Free energy of the spin-½ XY ferromagnet in a field on the simple cubic lattice at T = 5

The infinite simple cubic lattice has a site at each integer (x,y,z). Bonds join sites that differ by (1,0,0), (0,1,0) or (0,0,1). Each site has Pauli matrices X, Y, Z, and H is the sum of −XᵢXⱼ − YᵢYⱼ over bonds and −3 Zᵢ over sites. Bound f = −T ln tr e^(−H/T) per site.

Bounds are rounded outwards (lower ones down, upper ones up). Gaps and their scale Δ come from the printed numbers, and Δ is rounded up.

Cover the lattice with copies of a tile of N sites. The product of their Gibbs states gives Nf ≤ −T ln tr e^(−H_tile/T) + ⟨cut bonds⟩ (Gibbs–Bogoliubov). For a lower bound, put bonds related by H's symmetries in one class, and divide each coupling in the tile by the share of its class that the tiles keep. H is then the mean of that tiling's symmetric images, and as f is concave in H, Nf is at least the scaled tile's free energy.

The tile 1 = (0,0,0), 2 = (0,0,1), repeated by (1,0,0), (0,1,0) and (0,0,2), has these levels, with Sᶻ = ΣZᵢ/2.
Sᶻ = 0: on ↑↓, ↓↑, [0, −2; −2, 0] gives −2, 2
Sᶻ = ±1: 0
These are without the field, which adds −6 Sᶻ.
The trace is e^(6/5) + e^(2/5) + e^(−2/5) + e^(−6/5) ≈ 5.7835, and the cut bonds average zero, so f ≤ −4.3875. Scaling 1–2 by 6 makes the trace e^(12/5) + e^(6/5) + e^(−6/5) + e^(−12/5) ≈ 14.735, so f ≥ −6.7256.

The tile 1 = (0,0,−1), 2 = (0,0,0), 3 = (0,0,1), repeated by (1,0,0), (0,1,0) and (0,0,3), has these levels.
Sᶻ = ±1/2: on ↑↑↓, ↑↓↑, ↓↑↑, [0, −2, 0; −2, 0, −2; 0, −2, 0] gives −2√2, 0, 2√2
Sᶻ = ±3/2: 0
These are without the field, which adds −6 Sᶻ.
The trace is e^(9/5) + e^(1.17) + e^(3/5) + e^(0.03) + e^(−0.03) + … ≈ 14.107, so f ≤ −4.4111. Scaling 1–2, 2–3 by 9/2 makes the trace e^(3.1456) + e^(1.946) + e^(9/5) + e^(3/5) + e^(−3/5) + … ≈ 39.003, so f ≥ −6.1061.

The tile 1 = (0,−1,−1), 2 = (0,0,−1), 3 = (0,−1,0), 4 = (0,0,0), repeated by (1,0,0), (0,2,0) and (0,0,2), has these levels.
Sᶻ = 0: on ↑↑↓↓, ↑↓↑↓, ↑↓↓↑, ↓↑↑↓, ↓↑↓↑, ↓↓↑↑, [0, 0, −2, −2, 0, 0; 0, 0, −2, −2, 0, 0; −2, −2, 0, 0, −2, −2; −2, −2, 0, 0, −2, −2; 0, 0, −2, −2, 0, 0; 0, 0, −2, −2, 0, 0] gives −4√2, 0 (×4), 4√2
Sᶻ = ±1: on ↑↑↑↓, ↑↑↓↑, ↑↓↑↑, ↓↑↑↑, [0, −2, −2, 0; −2, 0, 0, −2; −2, 0, 0, −2; 0, −2, −2, 0] gives −4, 0 (×2), 4
Sᶻ = ±2: 0
These are without the field, which adds −6 Sᶻ.
The trace is e^(12/5) + e^(2) + 2e^(6/5) + e^(1.13) + e^(2/5) + … ≈ 35.466, so f ≤ −4.4607. Scaling 1–2, 1–3, 2–4, 3–4 by 3 makes the trace e^(18/5) + e^(3.394) + e^(12/5) + 3e^(6/5) + 4 + … ≈ 92.425, so f ≥ −5.6580.

These are the bounds from the most compact tiles found, with times that leave out that search.
N | bonds kept | f ≥ | f ≤ | time
2 | 1 of 6 | −6.7256 | −4.3875 | <0.01 s
3 | 2 of 9 | −6.1061 | −4.4111 | <0.01 s
4 | 4 of 12 | −5.6580 | −4.4607 | 0.01 s
6 | 7 of 18 | −5.4674 | −4.4849 | 0.02 s
7 | 9 of 21 | −5.3734 | −4.5027 | 0.02 s
8 | 12 of 24 | −5.2526 | −4.5363 | 0.04 s
11 | 17 of 33 | −5.2131 | −4.5423 | 0.6 s
12 | 20 of 36 | −5.1564 | −4.5614 | 2 s

Now order the sites by z, then y, then x. Give each a shield, a few earlier sites, and let h be its bonds to earlier sites plus its field. By strong subadditivity, f is at least the mean over sites of ⟨h⟩ − T[S(site and shield) − S(shield)]. Each term alone is at least −T ln λmax(R), where R is e^(−h/T) traced over the site.
(0,0,0) has the earlier neighbours (−1,0,0), (0,−1,0), (0,0,−1), and R has eigenvalues 2.440 (×2), 2.474 (×2), 2.585, 2.687, 2.976, 3.011. Its shield then grows by (1,−1,0), (0,1,−1), (1,0,−1).
So −5 ln(3.011) gives f ≥ −5.52. The Markov entropy decomposition instead minimizes that mean over density matrices that agree wherever their images under H's symmetries overlap, with shields grown to k sites. Its gap to the best tiling's f ≤ −4.5614 is given relative to Δ = 1.40, the most that the best lower bound lets f lie below −T ln 2.
k | unknown averages | f ≥ | gap/Δ | time
3 | 15 | −5.1577 | 43% | 0.1 s
4 | 102 | −4.9229 | 26% | 0.8 s
5 | 401 | −4.8933 | 24% | 6 s
6 | 1473 | −4.8650 | 22% | 51 s

These are some uncertified averages in the density matrices that attain those bounds, with a dash where none of them holds the sites.
average | k = 3 | k = 4 | k = 6
⟨XX⟩ on (0,0,0), (1,0,0) | 0.284 | 0.242 | 0.218
⟨Z⟩ on (0,0,0) | 0.395 | 0.425 | 0.429
⟨XX⟩ on (0,0,0), (1,−1,0) | 0.465 | 0.239 | 0.185
⟨XX⟩ on (−1,0,0), (1,−1,0) | – | 0.384 | 0.297
⟨XX⟩ on (0,0,−1), (1,−1,0) | – | 0.384 | 0.310

With translations as the only lattice symmetry, k = 4 gives −5.0211. For comparison, the high-temperature series −T ln 2 − (15/2)T⁻¹ + (133/4)T⁻³ is no bound. It is set beside the bounds on f here.
T | k = 4 ≥ | tiles ≤ | series
20 | −14.241 | −14.168 | −14.234
10 | −7.689 | −7.527 | −7.648
5 | −4.923 | −4.561 | −4.700
5/2 | −4.150 | −3.481 | −2.605
5/4 | −4.077 | −3.183 | 10.158